Ground-state energy in the plane of matter with the Yukawa repulsion exp(−5r)/r

Identical classical particles lie in the plane at mean density 1, with the pair energy v(r) = exp(−5r)/r. Bound e₀, the infimum of the energy per particle e over all periodic configurations, with any cell and any number of particles in it.

Bounds are rounded outwards (lower ones down, upper ones up). Gaps come from the printed bounds.

The potential is a mixture of Gaussians, v = ∫ exp(−τr²) dμ with dμ = exp(−6.25/τ) dτ/√(πτ). Each is positive and has a positive transform, so it contributes at least the larger of 0 and [(π/τ) − 1]/2. So split v at τ = π into the narrow part s and the wide part w, with ŵ(k) = ∫₀^π (π/τ) exp(−π²k²/τ) dμ. Poisson summation gives
e = b + ½ Σ n s(r) + ½ Σ m ŵ(k),
where n is the mean number of partners at distance r, m ≥ 0 is the Bragg intensity at |k| > 0 (1 for each reciprocal vector of a lattice), and transforms use exp(−2πik·x). Both sums are nonnegative, as in Onsager's argument, so e₀ ≥ b = [ŵ(0) − w(0)]/2 ≈ (0.05789875 − 0.04317305)/2, which rounds down to 0.0073628.

Crystals, with both sums taken over all shells and their tails bounded:
crystal | first two r (n) | ½ Σ n s | first two k (m) | ½ Σ m ŵ | e, at most
triangular | 1.075 (6), 1.861 (6) | 0.0039693 | 1.075 (6), 1.861 (6) | 0.0018024 | 0.013135
square | 1 (4), 1.414 (4) | 0.005202 | 1 (4), 1.414 (4) | 0.002184 | 0.014749
kagome | 0.931 (4), 1.612 (4) | 0.0092458 | 0.62 (0.67), 1.075 (0.67) | 0.0044254 | 0.021035
honeycomb | 0.877 (3), 1.52 (6) | 0.010842 | 0.76 (1.5), 1.316 (6) | 0.004198 | 0.022403
Carried to more digits, the first has e ≤ 0.013134557301.

The sums can't both be small. For any radial Schwartz function g, Σ n g(r) − Σ m ĝ(k) = ĝ(0) − g(0), so g ≤ s and ĝ ≥ −ŵ give Cohn and Kumar's bound e₀ ≥ b + [ĝ(0) − g(0)]/2. One shell, the same in r and k, satisfies this identity for every cubic in x = πr² times e⁻ˣ if 2x² − 9x + 6 = 0 and n = m = eˣ/(2x − 1). The larger root is x = 3.686, so r = 1.0832 and n = 6.260. A cubic can thus gain at most (6.260/2)(0.001224 + 0.0005610), which rounds up to 0.00559. With x = πr² and y = πk², the transform takes x, x², x³ times e⁻ˣ to 1 − y, 2 − 4y + y², 6 − 18y + 9y² − y³ times e⁻ʸ. So
g = (0.0146 + 0.00746x + 0.00779x² − 0.00198x³) e⁻ˣ has
ĝ = (0.02576 − 0.00298y − 0.01003y² + 0.00198y³) e⁻ʸ.
Interval arithmetic proves both inequalities for this pair, which gains 0.00558: e₀ ≥ 0.01294.

Optimized polynomials, verified in the same way. Gaps are relative to the upper bound. The shells (uncertified) are the first with a weight over 0.001 in the relaxed optimum, the cheapest n, m ≥ 0 that obey Poisson's formula to that degree. No configuration need have them.
degree | r (n) | k (m) | lower bound | gap | seconds
3 | 1.083 (6.26) | 1.083 (6.26) | 0.012950 | 1.4% | 0.07
7 | 1.075 (6.03), 1.92 (9.31) | 1.075 (6.03), 1.92 (9.31) | 0.0131162 | 0.14% | 0.1
11 | 1.075 (6.01), 1.884 (7.32) | 1.075 (6.01), 1.884 (7.32) | 0.01312903 | 0.042% | 0.2
19 | 1.075 (6), 1.861 (6) | 1.075 (6), 1.861 (6) | 0.013134545 | 9.4×10⁻⁵% | 0.2
31 | 1.075 (6), 1.861 (6) | 1.075 (6), 1.861 (6) | 0.013134557275 | 2.0×10⁻⁷% | 0.5
So 0.013134557275 ≤ e₀ ≤ 0.013134557301.

With the g of degree 31, Σ n (s − g) is at most twice the gap of 2.6×10⁻¹¹ in any configuration at least as good as the best crystal here. For r ≤ 0.85, s − g ≥ 0.0037, so a particle averages at most 1.5×10⁻⁸ partners there, where an ideal gas has 2.3. For r ≤ 0.95, s − g ≥ 0.0007, so a particle averages at most 7.5×10⁻⁸ partners there, where an ideal gas has 2.8. For 1.25 ≤ r ≤ 1.55, s − g ≥ 0.00011, so a particle averages at most 4.8×10⁻⁷ partners there, where an ideal gas has 2.6.